Three-index conditions on a few orbitals: triplet ScBr at 2.9 Å, (10e, 10o)

The bond is stretched from 2.45 to 2.9 Å. H is the Coulomb Hamiltonian of 10 electrons in the 10 natural orbitals of a ³A₁ CASSCF/cc-pVDZ solution, with 23 inner orbitals (12 a₁, 1 a₂, 5 b₁, 5 b₂) kept full. This finite model is defined by its integrals in double precision, and its lower bounds say nothing about the continuum.

Orbitals (C2v labels; outer means beyond the valence shells):
1 (a₁): Br 4sσ
2 (b₁), 3 (b₂): Br 4pπ
4 (a₁): Br 4pσ
5 (a₁): Sc 4sσ
6 (a₁): Sc 3dδ
7 (a₁): outer Br dσ
8 (b₁), 9 (b₂): outer Br dπ
10 (a₂): outer Br dδ

The determinant Φ with occupations |2222110000⟩ and unpaired spins up lies at −3332.2244 hartree. E is H's lowest triplet eigenvalue, in millihartree (mEh) from there, and −E will be called the correlation energy. On which orbitals must T1 and T2′ be imposed to mend the DQG lower bound?

Energy bounds are rounded outwards (lower ones down, upper ones up). The gaps and percentages that follow come from the printed numbers.

⟨H⟩ is linear in the one- and two-electron density matrices (the moments), so its minimum under conditions that every state obeys is a lower bound, here certified in interval arithmetic. The minimizing moments are called the optimum. With annihilators a, occupations n = a†a and their total N, ⟨B†B⟩ ≥ 0 for any linear combination B of monomials aa (D), a†a† (Q) or a†a (G). For aaa (T1) or a†aa (T2), the three-electron terms cancel in ⟨B†B + BB†⟩ ≥ 0. T2′ is ⟨B†B + CC†⟩ ≥ 0, where C is of type a†aa and B adds single annihilators to it. The moments are averaged over the triplet (Ψ's below, too), and obey the sum rules ⟨S²⟩ = 2 and ⟨X(N − 10)⟩ = 0 for X = 1 or a†a.

Full CI (7,344 ³A₁ functions) gives a state Ψ with the leading weights |2222110000⟩ 0.968, |2121111100⟩ 0.0041, |2211111010⟩ 0.0041, |2220112000⟩ 0.0032, |2112110110⟩ 0.0026, |2211110101⟩ 0.0023 and occupations 1.998, 1.982, 1.982, 1.973, 1.000, 1.000, 0.019, 0.016, 0.016, 0.013. Ψ proves E ≤ −59.657 and is numerically exact, so a lower bound's gap to that is its own slack. DQG gives E ≥ −74.06 in 0.3 s, a gap of 14.403 mEh, or 24% of the correlation energy.

Restricted to k orbitals, T1 and T2′ are matrices with one row for each operator, or k(2k² − k + 1) spin-adapted rows. The DQG optimum, with (uncertified) occupations 1.994, 1.974, 1.974, 1.967, 1.006, 1.002, 0.024, 0.021, 0.021, 0.016, violates them by over 10⁻⁵ on 21 of the 45 pairs, 100 of the 120 triples and 206 of the 210 quadruples of orbitals. An eigenvalue is the least value of a condition's mean square over B with coefficients of norm 1. Each line below adds the conditions on one of the most violated sets to DQG, or on all sets of a size at once, as separate matrices.
orbitals | rows | lowest eigenvalue | E ≥ | DQG gap closed
{5,7} | 14 | −0.0047 | −74.04 | 0.1%
{4,10} | 14 | −0.0027 | −73.96 | 0.7%
{5,6,7} | 48 | −0.011 | −73.92 | 1.0%
{4,5,7} | 48 | −0.0076 | −73.91 | 1.0%
{5,7,10} | 48 | −0.0049 | −74.03 | 0.2%
{4,5,6,7} | 116 | −0.013 | −73.74 | 2.2%
{1,5,6,7} | 116 | −0.012 | −73.87 | 1.3%
{5,6,7,8} | 116 | −0.011 | −73.91 | 1.0%
{5,6,7,9} | 116 | −0.011 | −73.91 | 1.0%
all pairs | 630 | – | −73.78 | 1.9%
all triples | 5760 | – | −72.08 | 14%

Now grow the best of those quadruples, 4 [Br 4pσ], 5 [Sc 4sσ], 6 [Sc 3dδ] and 7 [outer Br dσ], by adding each time the orbital that exposes the lowest eigenvalue. The DQG optimum violates T1 on the set. For B = a₇↑a₅↑a₄↑ (braces are anticommutators), {B†, B} = n₄↑n₅↑n₇↑ + (1−n₄↑)(1−n₅↑)(1−n₇↑) = 1 − n₄↑ − n₅↑ − n₇↑ + n₄↑n₅↑ + n₄↑n₇↑ + n₅↑n₇↑ has the mean 0.004 in Ψ, but −0.004 in that optimum.
The DQG optimum violates T2′ on the set. For B = a†₇↓a₇↑a₅↑, {B†, B} = n₅↑n₇↑(1−n₇↓) + (1−n₅↑)(1−n₇↑)n₇↓ = n₇↓ + n₅↑n₇↑ − n₅↑n₇↓ − n₇↑n₇↓ has the mean 0.005 in Ψ, but −0.005 in that optimum. With 116 rows on {4,5,6,7} (0.4 s), E ≥ −73.74: 2.2% of the DQG gap is closed.

Adding orbital 1, 2, 3, 8, 9 or 10 would expose an eigenvalue of −0.0025, −0.0028, −0.0028, −0.0023, −0.0023 or −0.0034, so 10 [outer Br dδ] is next. The previous optimum violates T1 on the enlarged set. For B = a₁₀↑a₆↓a₆↑, {B†, B} = n₆↑n₆↓n₁₀↑ + (1−n₆↑)(1−n₆↓)(1−n₁₀↑) = 1 − n₆↑ − n₆↓ − n₁₀↑ + n₆↑n₆↓ + n₆↑n₁₀↑ + n₆↓n₁₀↑ has the rounded mean 0.000 in Ψ, but −0.003 in that optimum.
The previous optimum violates T2′ on the enlarged set. Take B₁ = a†₄↓a₇↑a₄↑ and B₂ = a†₁₀↓a₁₀↑a₇↑.
rounded mean of | Ψ | optimum
{B₁†, B₁} = n₄↑(1−n₄↓)n₇↑ + (1−n₄↑)n₄↓(1−n₇↑) = n₄↓ − n₄↑n₄↓ + n₄↑n₇↑ − n₄↓n₇↑ | 0.0026 | 0.0012
{B₂†, B₂} = n₇↑n₁₀↑(1−n₁₀↓) + (1−n₇↑)(1−n₁₀↑)n₁₀↓ | 0.0023 | 0.0000
{B₁†, B₂} = −[n₇↑ + (1−n₇↑)]a†₄↑a†₁₀↓a₁₀↑a₄↓ = −a†₄↑a†₁₀↓a₁₀↑a₄↓ | −0.0006 | −0.0016
In the last column B₂ has a mean square of about zero, which by Cauchy–Schwarz leaves no room for such a cross term. For B = B₁ + B₂, ⟨B†B + BB†⟩ = 0.0012 + 0.0000 − 2×0.0016 = −0.0020, against 0.0037 in Ψ. With 230 rows on {4,5,6,7,10} (0.6 s), E ≥ −73.45: 4.2% of the DQG gap is closed.

Adding orbital 1, 2, 3, 8 or 9 would expose an eigenvalue of −0.0022, −0.0014, −0.0014, −0.0027 or −0.0027, so 8 [outer Br dπ] is next. The previous optimum violates T1 on the enlarged set. For B = a₈↑a₆↓a₆↑, {B†, B} = n₆↑n₆↓n₈↑ + (1−n₆↑)(1−n₆↓)(1−n₈↑) = 1 − n₆↑ − n₆↓ − n₈↑ + n₆↑n₆↓ + n₆↑n₈↑ + n₆↓n₈↑ has the rounded mean 0.00000 in Ψ, but −0.00013 in that optimum.
The previous optimum violates T2′ on the enlarged set. Take B₁ = n₈↑a₆↑, B₂ = a†₈↓a₈↑a₆↓ and B₃ = a†₄↓a₆↓a₆↑.
rounded mean of | Ψ | optimum
{B₁†, B₁} = n₆↑n₈↑ + (1−n₆↑)n₈↑ = n₈↑ | 0.00821 | 0.01045
{B₂†, B₂} = n₆↓n₈↑(1−n₈↓) + (1−n₆↓)(1−n₈↑)n₈↓ | 0.00466 | 0.00194
{B₃†, B₃} = (1−n₄↓)n₆↑n₆↓ + n₄↓(1−n₆↑)(1−n₆↓) | 0.00000 | 0.00009
{B₁†, B₂} = a†₈↓a₈↑a₆↓a†₆↑a†₈↑a₈↑ = −a†₆↑a†₈↓a₈↑a₆↓ | −0.00001 | −0.00124
{B₁†, B₃} = [n₆↑n₈↑ + (1−n₆↑)n₈↑]a†₄↓a₆↓ = n₈↑a†₄↓a₆↓ | −0.00002 | −0.00081
{B₂†, B₃} = −[n₆↓ + (1−n₆↓)]a†₄↓a†₈↑a₈↓a₆↑ = −a†₄↓a†₈↑a₈↓a₆↑ | 0.00001 | −0.00047
For B = B₁ + 2B₂ + 6B₃, the last column gives ⟨B†B + BB†⟩ = 0.01045 + 4×0.00194 + 36×0.00009 − 4×0.00124 − 12×0.00081 − 24×0.00047 = −0.00451, against 0.02681 in Ψ. With 402 rows on {4,5,6,7,8,10} (0.7 s), E ≥ −73.39: 4.7% of the DQG gap is closed.

Adding orbital 1, 2, 3 or 9 would expose an eigenvalue of −0.0024, −0.0072, −0.0073 or −0.0033, so 3 [Br 4pπ] is next. With 644 rows on {3,4,5,6,7,8,10} (1.1 s), E ≥ −71.80: 16% of the DQG gap is closed.

Adding orbital 1, 2 or 9 would expose an eigenvalue of −0.0028, −0.0071 or −0.0075, so 9 [outer Br dπ] is next. With 968 rows on {3,4,5,6,7,8,9,10} (1.9 s), E ≥ −69.15: 34% of the DQG gap is closed.

Adding orbital 1 or 2 would expose an eigenvalue of −0.0033 or −0.0070, so 2 [Br 4pπ] is next. With 1,386 rows on {2,3,4,5,6,7,8,9,10} (4.6 s), E ≥ −63.17: 76% of the DQG gap is closed.

Orbital 1 [Br 4sσ] comes last. With 1,910 rows on {1,2,3,4,5,6,7,8,9,10} (11 s), E ≥ −59.878: 98% of the DQG gap is closed, and 0.221 mEh (0.37% of the correlation energy) is left.

Leaving one orbital out loses part of the full gain, from DQG to T1 and T2′ on all orbitals:
orbital | occupation in Ψ | E ≥ | share of the full gain lost
1 [Br 4sσ] | 1.998 | −63.17 | 23%
2 [Br 4pπ] | 1.982 | −67.86 | 56%
3 [Br 4pπ] | 1.982 | −67.86 | 56%
4 [Br 4pσ] | 1.973 | −67.87 | 56%
5 [Sc 4sσ] | 1.000 | −61.447 | 11%
6 [Sc 3dδ] | 1.000 | −60.259 | 2.7%
7 [outer Br dσ] | 0.019 | −66.40 | 46%
8 [outer Br dπ] | 0.016 | −66.93 | 50%
9 [outer Br dπ] | 0.016 | −66.93 | 50%
10 [outer Br dδ] | 0.013 | −68.47 | 61%

So 9 of the 10 orbitals, with 73% of the rows, bring 77% of what all 10 gain.